Casimir inequalities for a spin-(5/2, ½, 1, ½) Heisenberg strip with four sites, one square and two pendant spins per cell

Each cell n ∈ ℤ has spins aₙ, bₙ, cₙ and dₙ of lengths 5/2, ½, 1 and ½ (ħ = 1), and

H = Σₙ [aₙ·bₙ − 2 aₙ·aₙ₊₁ + bₙ·cₙ + bₙ·dₙ + bₙ·bₙ₊₁].

Bound the ground-state energy per cell, e, in exact rationals by adding angular momenta.

Bounds and percentage ranges are rounded outwards (lower ends down, upper ends up), but a fraction's decimal after ≈ is rounded to the nearest. The gap and percentages come from the printed bounds.

Averaged over n, let x = ⟨aₙ·bₙ⟩, y = ⟨aₙ·aₙ₊₁⟩, z = ⟨bₙ·cₙ⟩, u = ⟨bₙ·dₙ⟩ and v = ⟨bₙ·bₙ₊₁⟩, so that e = x − 2y + z + u + v. A block here is two groups of spins, with one coupling inside each and one between them. The pairs in a group of total length A add up to [A(A + 1) − Σs(s + 1)]/2, and groups of lengths A ≥ B have a scalar product in [−B(A + 1), AB]. A block's lowest level is a linear inequality on the means, and a linear program combines these.

Single bonds give x ≥ −7/4, y ≤ 25/4, z ≥ −1, u ≥ −3/4 and v ≥ −3/4, so e ≥ −7/4 − 25/2 − 1 − 3/4 − 3/4 = −67/4 = −16.75.

Blocks of three spins:
- b₁·(a₁ + d₁) ≥ −½×(3 + 1), so x + u ≥ −2 (the last optimum had −5/2).
- b₁·(c₁ + b₂) ≥ −½×(3/2 + 1), so z + v ≥ −5/4 (was −7/4).
Then e = (x + u) − 2y + (z + v) ≥ −2 − 25/2 − 5/4 = −63/4 = −15.75. An optimal point is x = −3/2, y = 25/4, z = −3/4, u = −1/2, v = −1/2.

Blocks of four spins:
- b₁·(a₁ + c₁ + d₁) ≥ −½×(4 + 1), so x + z + u ≥ −5/2 (was −11/4).
- b₁·(a₁ + d₁ + b₂) ≥ −½×(7/2 + 1), so x + u + v ≥ −9/4 (was −5/2).
- b₂·(b₁ + c₂ + b₃) ≥ −½×(2 + 1), so z + 2v ≥ −3/2 (was −7/4).
Then e = (2/3)(x + z + u) + (1/3)(x + u + v) − 2y + (1/3)(z + 2v) ≥ −5/3 − 3/4 − 25/2 − 1/2 = −185/12 ≈ −15.4167. An optimal point is x = −17/12, y = 25/4, z = −2/3, u = −5/12, v = −5/12.

Blocks of five spins:
- b₁·(a₁ + c₁ + d₁ + b₂) ≥ −½×(9/2 + 1), so x + z + u + v ≥ −11/4 (was −35/12).
Then e = (x + z + u + v) − 2y ≥ −11/4 − 25/2 = −61/4 = −15.25. An optimal point is x = −5/4, y = 25/4, z = −1/2, u = −3/4, v = −1/4. Such blocks of six gain nothing in x, y, z, u and v alone.

All two-group blocks of up to six among nine consecutive spins (ordered a₁, b₁, c₁, d₁, a₂, …), with 26 unknowns, give e ≥ −14.8561 from 22 inequalities, a separate certificate that is not printed.

From above, take products of blocks in which two groups at full length are coupled to their least total spin. The projection theorem gives the moments, and a bond between blocks has their product. Periods of 1 and 2 cells were searched.
- Single spins, repeated every cell: point a₁, c₁, d₁ up and b₁ down. Then x = −5/4, y = 25/4, z = −1/2, u = −1/4 and v = 1/4, so e ≤ −57/4 = −14.25.
- Pairs: nothing lower was found.
- Up to five spins, repeated every two cells: couple a₁ + c₁ + d₁ + a₂ (spin 13/2) with b₁ to total spin 6, pointing up, so that, for example, ⟨b₁·c₁⟩ = −15/26, ⟨b₁·d₁⟩ = −15/52, ⟨a₁·b₁⟩ = −75/52, ⟨cᶻ₁⟩ = 90/91, ⟨dᶻ₁⟩ = 45/91, ⟨aᶻ₁⟩ = 225/91 and ⟨bᶻ₁⟩ = −3/7; couple c₂ + d₂ (spin 3/2) with b₂ to total spin 1, pointing up, so that ⟨b₂·c₂⟩ = −5/6, ⟨b₂·d₂⟩ = −5/12, ⟨cᶻ₂⟩ = 5/6, ⟨dᶻ₂⟩ = 5/12 and ⟨bᶻ₂⟩ = −1/4. Then x = (−75/52 − 225/364)/2 = −375/364, y = (25/4 + 50625/8281)/2 = 409525/66248, z = (−15/26 − 5/6)/2 = −55/78, u = (−15/52 − 5/12)/2 = −55/156 and v = 3/28, so e ≤ −118784/8281 ≈ −14.3442.

Numerically, locally translation-invariant density matrices on 8 spins certify e ≥ −14.692 (2 s for the best cluster tried), and a matrix-product state of bond dimension 32 certifies e ≤ −14.641 (2 s). The gap between the rational bounds −14.8561 (from all two-group blocks) and −118784/8281 is 0.512, about 3.5% of |e| ≈ 14.641. By the numerical bounds, the rational lower bound's own error is 32 to 43% of that gap.

The matrix-product state has x = −1.250, y = 6.222, z = −0.735, u = −0.367 and v = 0.155 (uncertified). Its excess over −61/4 is the sum of each inequality's slack times its multiplier:

inequality | slack | multiplier | product
x + z + u + v ≥ −11/4 | 0.553 | 1 | 0.553
y ≤ 25/4 | 0.028 | 2 | 0.056

These products, from the rounded means, add up to 0.609.